Ground-state bootstrap of a Fermi–Pasta–Ulam–Tsingou chain with fixed ends

On the whole of ℝ², with ħ = 1, H = ½(p_x² + p_y²) + V and
  V = [x³ + (y − x)³ − y³] + [x⁴ + (y − x)⁴ + y⁴] − 0.5(x² + y²).
Bound the ground energy E₀ on both sides.

Bounds, including derived ones, are rounded outwards (lower ones down, upper ones up). Widths, growth factors and percentages come from the printed numbers, and keep two significant digits.

Expanded, V = 2x⁴ − 4x³y + 6x²y² − 4xy³ + 2y⁴ + 3x²y − 3xy² − 0.5x² − 0.5y². The ground state is invariant under (x, y) → (−y, −x). The partial derivatives of V are
  V_x = 8x³ − 12x²y + 12xy² − 4y³ + 6xy − 3y² − x
  V_y = −4x³ + 12x²y − 12xy² + 8y³ + 3x² − 6xy − y
Stationarity, ⟨[H, O]⟩ = 0, gives
  O = xp_x: ⟨p_x²⟩ = 8⟨x⁴⟩ − 12⟨x³y⟩ + 12⟨x²y²⟩ − 4⟨xy³⟩ + 6⟨x²y⟩ − 3⟨xy²⟩ − ⟨x²⟩
  O = p_x: 8⟨x³⟩ − 12⟨x²y⟩ + 12⟨xy²⟩ − 4⟨y³⟩ + 6⟨xy⟩ − 3⟨y²⟩ − ⟨x⟩ = 0
So E₀ = ⟨ε⟩, with ε = 6x⁴ − 12x³y + 18x²y² − 12xy³ + 6y⁴ + 7.5x²y − 7.5xy² − x² − y².

Every state has ⟨O†O⟩ ≥ 0, and the ground state also has ⟨O†[H, O]⟩ ≥ 0, as O cannot lower its energy. For O = ∂_x + W, with a polynomial W, these are ⟨P⟩ ≥ 0 and ⟨N⟩ ≥ 0, where
  P = xV_x + W² − W_x, N = ½V_xx − 2WV_x + 0.5|∇W|², and likewise in the other variables.

From below:
  O = ∂_x − 0.1 + 1.7x − 0.6y + 0.3x² + 0.8xy − 0.5y²: P₁ = 8.09x⁴ − 11.52x³y + 12.34x²y² − 4.8xy³ + 0.25y⁴ + 1.02x³ + 8.36x²y − 5.66xy² + 0.6y³ + 1.83x² − 2.2xy + 0.46y² − 0.94x − 0.68y − 1.69
  O = ∂_y + 0.1 − 0.6x + 1.7y + 0.5x² − 0.8xy − 0.3y²: P₂ = 0.25x⁴ − 4.8x³y + 12.34x²y² − 11.52xy³ + 8.09y⁴ − 0.6x³ + 5.66x²y − 8.36xy² − 1.02y³ + 0.46x² − 2.2xy + 1.83y² + 0.68x + 0.94y − 1.69
  ε − 0.5P₁ − 0.5P₂ = 1.83x⁴ − 3.84x³y + 5.66x²y² − 3.84xy³ + 1.83y⁴ − 0.21x³ + 0.49x²y − 0.49xy² + 0.21y³ − 2.145x² + 2.2xy − 2.145y² + 0.13x − 0.13y + 1.69
This equals 1 + vᵀGv, where the positive pivots of G's Gaussian elimination show that it is a sum of squares:
  v = (y², xy, x², y, x, 1), G = [1.83, −1.92, 1.77, 0.105, −0.116, −1.09; −1.92, 2.12, −1.92, −0.129, 0.129, 1.13; 1.77, −1.92, 1.83, 0.116, −0.105, −1.09; 0.105, −0.129, 0.116, 0.035, −0.03, −0.065; −0.116, 0.129, −0.105, −0.03, 0.035, 0.065; −1.09, 1.13, −1.09, −0.065, 0.065, 0.69], pivots ≈ 1.8, 0.11, 0.080, 0.025, 0.0056, 0.015
Hence E₀ ≥ 1.

From above:
  O = ∂_x + 3.84x − 0.334y − 0.034x² + 0.034xy + 0.068y²: N₃ = 0.544x⁵ − 1.36x⁴y + 0.544x³y² + 0.544x²y³ − 1.36xy⁴ + 0.544y⁵ − 61.44x⁴ + 97.912x³y − 100.788x²y² + 38.124xy³ − 2.264y⁴ − 0.068x³ − 46.012x²y + 27.184xy² − 2.004y³ + 19.68289x² − 12.665688xy + 6.009826y² − 0.272476x + 3.085136y + 6.928578
  O = ∂_y − 0.334x + 3.84y − 0.068x² − 0.034xy + 0.034y²: N₄ = −0.544x⁵ + 1.36x⁴y − 0.544x³y² − 0.544x²y³ + 1.36xy⁴ − 0.544y⁵ − 2.264x⁴ + 38.124x³y − 100.788x²y² + 97.912xy³ − 61.44y⁴ + 2.004x³ − 27.184x²y + 46.012xy² + 0.068y³ + 6.009826x² − 12.665688xy + 19.68289y² − 3.085136x + 0.272476y + 6.928578
  −ε − 0.113N₃ − 0.113N₄ − 0.022V_x + 0.022V_y = 1.198552x⁴ − 3.372068x³y + 4.778088x²y² − 3.372068xy³ + 1.198552y⁴ − 0.482768x³ + 1.299148x²y − 1.299148xy² + 0.482768y³ − 1.837276908x² + 2.598445488xy − 1.837276908y² + 0.401410156x − 0.401410156y − 1.565858628
This equals −2.38 + vᵀGv:
  v = (y², xy, x², y, x, 1), G = [1.198552, −1.686034, 1.15, 0.241384, −0.264, −0.959; −1.686034, 2.478088, −1.686034, −0.385574, 0.385, 1.36; 1.15, −1.686034, 1.198552, 0.264574, −0.241384, −0.959; 0.241384, −0.385574, 0.264574, 0.080723092, −0.060777256, −0.200705078; −0.264, 0.385, −0.241384, −0.060777256, 0.080723092, 0.200705078; −0.959, 1.36, −0.959, −0.200705078, 0.200705078, 0.814141372], pivots ≈ 1.2, 0.11, 0.051, 0.012, 0.012, 0.026
Hence E₀ ≤ 2.38.

Give weight 1 to x and y and weight 2 to each momentum. Both conditions, for all O up to a total weight, and stationarity, for products of two such O, form a semidefinite program in the moments. Its least and greatest ⟨H⟩ bound E₀, and its duals are checked exactly. The width between the bounds is relative to the zero-point energy, E₀ − min V ≈ 1.84.

constraints | free moments | lower | upper | width | seconds
⟨V⟩ with position moments only | 8 | −0.3362 | none | — | 0.02
weight 2, without ⟨O†[H, O]⟩ ≥ 0 | 7 | 1.04 | none | — | 0.02
weight 2 (8 operators) | 9 | 1.04 | 2.24 | 0.65 | 0.04
weight 3 (16 operators) | 19 | 1.493 | 1.605 | 0.061 | 0.07
weight 4 (30 operators) | 29 | 1.505244 | 1.5074 | 0.0012 | 0.2
weight 5 (50 operators) | 47 | 1.50531091 | 1.5053172 | 3.4×10⁻⁶ | 1
weight 6 (80 operators) | 64 | 1.50531114 | 1.50531119 | 2.7×10⁻⁸ | 3

Trial states give E₀ ≤ 1.71 (Hartree product) and E₀ ≤ 1.50531115 (44 oscillator states a variable). The bootstrap's upper bound passes the first at weight 3.

With constraints left out at weight 4, each bound's distance from the opposite end of the best interval, [1.50531114, 1.50531115], grows by the factor in brackets:

restriction | lower | upper
momenta appear in no product | 1.479 (×390) | 2.23 (×350)
no product of two momenta | 1.50447 (×13) | 1.5082 (×1.4)
⟨O†O⟩ only without momenta | 1.12 (×5700) | 1.732 (×110)
⟨O†[H, O]⟩ ≥ 0 only to weight 3, stationarity kept | 1.4959 (×140) | 1.604 (×47)
⟨O†O⟩ only to weight 3 | 1.4997 (×84) | 1.553 (×23)

The same constraints bound other means. The further columns are uncertified.

mean of | certified at weight 4 | a loose optimum at weight 2, without ⟨O†[H, O]⟩ ≥ 0 | Hartree product state
x | [0.02143, 0.02217] | 0.021 | 0.063
x² | [0.2751, 0.2765] | 0.37 | 0.21
xy | [0.1008, 0.1023] | 0.14 | −0.0040
x⁴ | [0.20752, 0.20831] | 0.22 | 0.12
p_x² | [1.1086, 1.1100] | 0.85 | 1.22

The variance of x is at least 0.274, so the dipole sum rule makes its polarizability at least 4 × 0.274² ≥ 0.300. A Gaussian with variances 0.2 and 0.2, centred at (0.06, −0.06), gives E₀ ≤ 1.737, above the best upper bound by 13% of the zero-point energy. The harmonic approximation min V + ½Σω, with min V ≈ −0.336 and ω ≈ 1.80, 3.34, gives 2.234, which is provably too high.